Effective mass along ∇x from the ground state's density, in a hexagonal lattice with space group P6₃/mcm

In the infinite continuum, H = −∇² + (∇²√ρ)/√ρ has ground state √ρ, where

ρ = 1 + 0.2 C₁ − 0.2 C₂
C₁ = cos 2x + cos 2y + cos(2x − 2y)
C₂ = [sin(2x − y) − sin(x − 2y) − sin(x + y)] sin z

The coordinates are the phases of the reciprocal basis vectors, in which ∇² = ∂x² + ∂x∂y + ∂y² + 1.5∂z². For small k along ∇x the lowest band is φ|k|². Bound φ = m/m*, which is also a mean-field condensate's superfluid fraction at this density.

Bounds are rounded outwards (lower ones down, upper ones up). Percentages come from the printed numbers.

For periodic u, the state √ρ exp(iκ(x + u)) has energy κ²J, where J = ⟨ρ|∇(x + u)|²⟩ is a mean over the cell. The best u is exact to order κ², so φ = min J. Subdividing the cell proves 0.36 ≤ ρ ≤ 1.78, so φ ≥ 0.36. By Cauchy–Schwarz, any conserved current also gives a lower bound. A uniform one gives φ ≥ 1/⟨1/ρ⟩ ≥ 0.90. At fixed x, ρ averages to 1 + 0.2 cos 2x, so the best u(x) gives the harmonic mean of that, φ ≤ 0.980.

Any u has a residual r = ∇·ρ∇(x + u), and correcting it would lower J by exactly ⟨r (−∇·ρ∇)⁻¹ r⟩. Replacing ρ there by its extremes puts the minimum between J − R/0.36 and J − R/1.78, where R = ⟨r (−∇²)⁻¹ r⟩. These 20 waves are needed, with −∇²f = tf:

wave | t | mean square
f₁ = sin 2x | 4 | 1/2
f₂ = sin 2y + sin(2x − 2y) | 4 | 1
f₃ = cos(2x − y) sin z − cos(x + y) sin z | 4.5 | 1/2
f₄ = cos y sin z − cos(x − y) sin z | 2.5 | 1/2
f₅ = sin(2x − y) + sin(x + y) | 3 | 1
f₆ = cos(3x − y) sin z − cos(2x + y) sin z | 8.5 | 1/2
f₇ = cos(3x − 2y) sin z − cos(x + 2y) sin z | 8.5 | 1/2
f₈ = cos(2x − 3y) sin z − cos(x − 3y) sin z | 8.5 | 1/2
f₉ = sin 3x | 9 | 1/2
f₁₀ = sin 3y + sin(3x − 3y) | 9 | 1
f₁₁ = sin(2x − y) cos 2z + sin(x + y) cos 2z | 9 | 1/2
f₁₂ = sin(4x − 2y) + sin(2x + 2y) | 12 | 1
f₁₃ = cos(4x − y) sin z − cos(3x + y) sin z | 14.5 | 1/2
f₁₄ = cos(4x − 3y) sin z − cos(x + 3y) sin z | 14.5 | 1/2
f₁₅ = cos(3x − 4y) sin z − cos(x − 4y) sin z | 14.5 | 1/2
f₁₆ = sin 3x cos 2z | 15 | 1/4
f₁₇ = sin 3y cos 2z + sin(3x − 3y) cos 2z | 15 | 1/2
f₁₈ = sin 4x | 16 | 1/2
f₁₉ = sin 4y + sin(4x − 4y) | 16 | 1
f₂₀ = sin(4x − 2y) cos 2z + sin(2x + 2y) cos 2z | 18 | 1/2

∇x·∇C₁ = −2 f₁ − f₂ and ∇x·∇C₂ = 1.5 f₃. So u = 0 has r = −0.4 f₁ − 0.2 f₂ − 0.3 f₃ and R = 0.4²×(1/2)/4 + 0.2²×1/4 + 0.3²×(1/2)/4.5 ≈ 0.04000, giving 0.888 ≤ φ ≤ 0.978, which gains nothing from below. Next vary u in f₁, f₂ and f₃.

−∇·(C₁∇f₁) = f₂ + 3 f₁₂ + 4 f₁₈
−∇·(C₂∇f₁) = (1/2) f₄ + 2 f₇ − (7/2) f₁₃
−∇·(C₁∇f₂) = 2 f₁ − f₂ + 3 f₁₂ + 4 f₁₉
−∇·(C₂∇f₂) = (1/2) f₄ + 2 f₆ + 2 f₈ − (7/2) f₁₄ + (7/2) f₁₅
−∇·(C₁∇f₃) = (3/2) f₄ − (9/4) f₆ + (9/4) f₈ + (15/4) f₁₃ + (15/4) f₁₄
−∇·(C₂∇f₃) = (3/8) f₅ − (9/4) f₉ − (9/8) f₁₀ − (9/8) f₁₁ + (3/2) f₁₂ + (15/4) f₁₆ + (15/8) f₁₇ − (9/4) f₂₀

With coefficients c₁, c₂ and c₃, J = 1 + 0.4 c₁ + 0.4 c₂ + 0.3 c₃ + 2 c₁² + 0.4 c₁c₂ + 3.8 c₂² + 2.25 c₃². Near its minimum, u = −0.095 f₁ − 0.048 f₂ − 0.067 f₃ has J ≈ 0.96143 and
r = −0.0008 f₁ + 0.0014 f₂ + 0.0015 f₃ + 0.0058 f₄ − 0.005025 f₅ − 0.04935 f₆ − 0.038 f₇ + 0.01095 f₈ + 0.03015 f₉ + 0.015075 f₁₀ + 0.015075 f₁₁ + 0.0657 f₁₂ + 0.11675 f₁₃ + 0.08385 f₁₄ − 0.0336 f₁₅ − 0.05025 f₁₆ − 0.025125 f₁₇ + 0.076 f₁₈ + 0.0384 f₁₉ + 0.03015 f₂₀.
Then R ≈ 0.001812 (its largest parts being 26% from f₁₃, 20% from f₁₂ and 13% from f₁₄), so 0.9563 ≤ φ ≤ 0.9605. The best u has the symmetry of ∇x·∇ρ, and all such waves up to a cutoff give:

symmetrized waves in u | J ≤ | φ ≥ | φ ≤ | width/(1 − φ) | time
7 with t ≤ 4.5 | 0.9615 | 0.9564 | 0.9605 | 10% | 1 ms
16 with t ≤ 8.5 | 0.9612 | 0.9568 | 0.9604 | 8.9% | 0.8 ms
36 with t ≤ 15 | 0.95997 | 0.95898 | 0.95977 | 2.0% | 0.9 ms
80 with t ≤ 27 | 0.95964 | 0.95945 | 0.95960 | 0.37% | 6 ms
183 with t ≤ 49 | 0.9595679 | 0.9595583 | 0.9595660 | 0.019% | 8 ms
411 with t ≤ 85 | 0.95956411 | 0.95956384 | 0.95956406 | 0.00054% | 23 ms

So 1.04213990 ≤ m*/m ≤ 1.04214015. Second order in ρ − 1 gives 1 − 0.04000, which is provably too high, by about 1.1% of 1 − φ. Along ∇z, φ lies in [0.9894, 0.9895], so that direction is lighter.

Changing the modulation gives:

ρ | second order | certified φ
1 + 0.1 C₁ − 0.1 C₂ | 0.9900 | [0.9900, 0.9901]
1 − 0.1 C₁ + 0.1 C₂ | 0.9900 | [0.9896, 0.9897]
1 − 0.2 C₂ | 0.9900 | [0.9897, 0.9898]
1 + 0.2 C₁ | 0.9700 | [0.9706, 0.9707]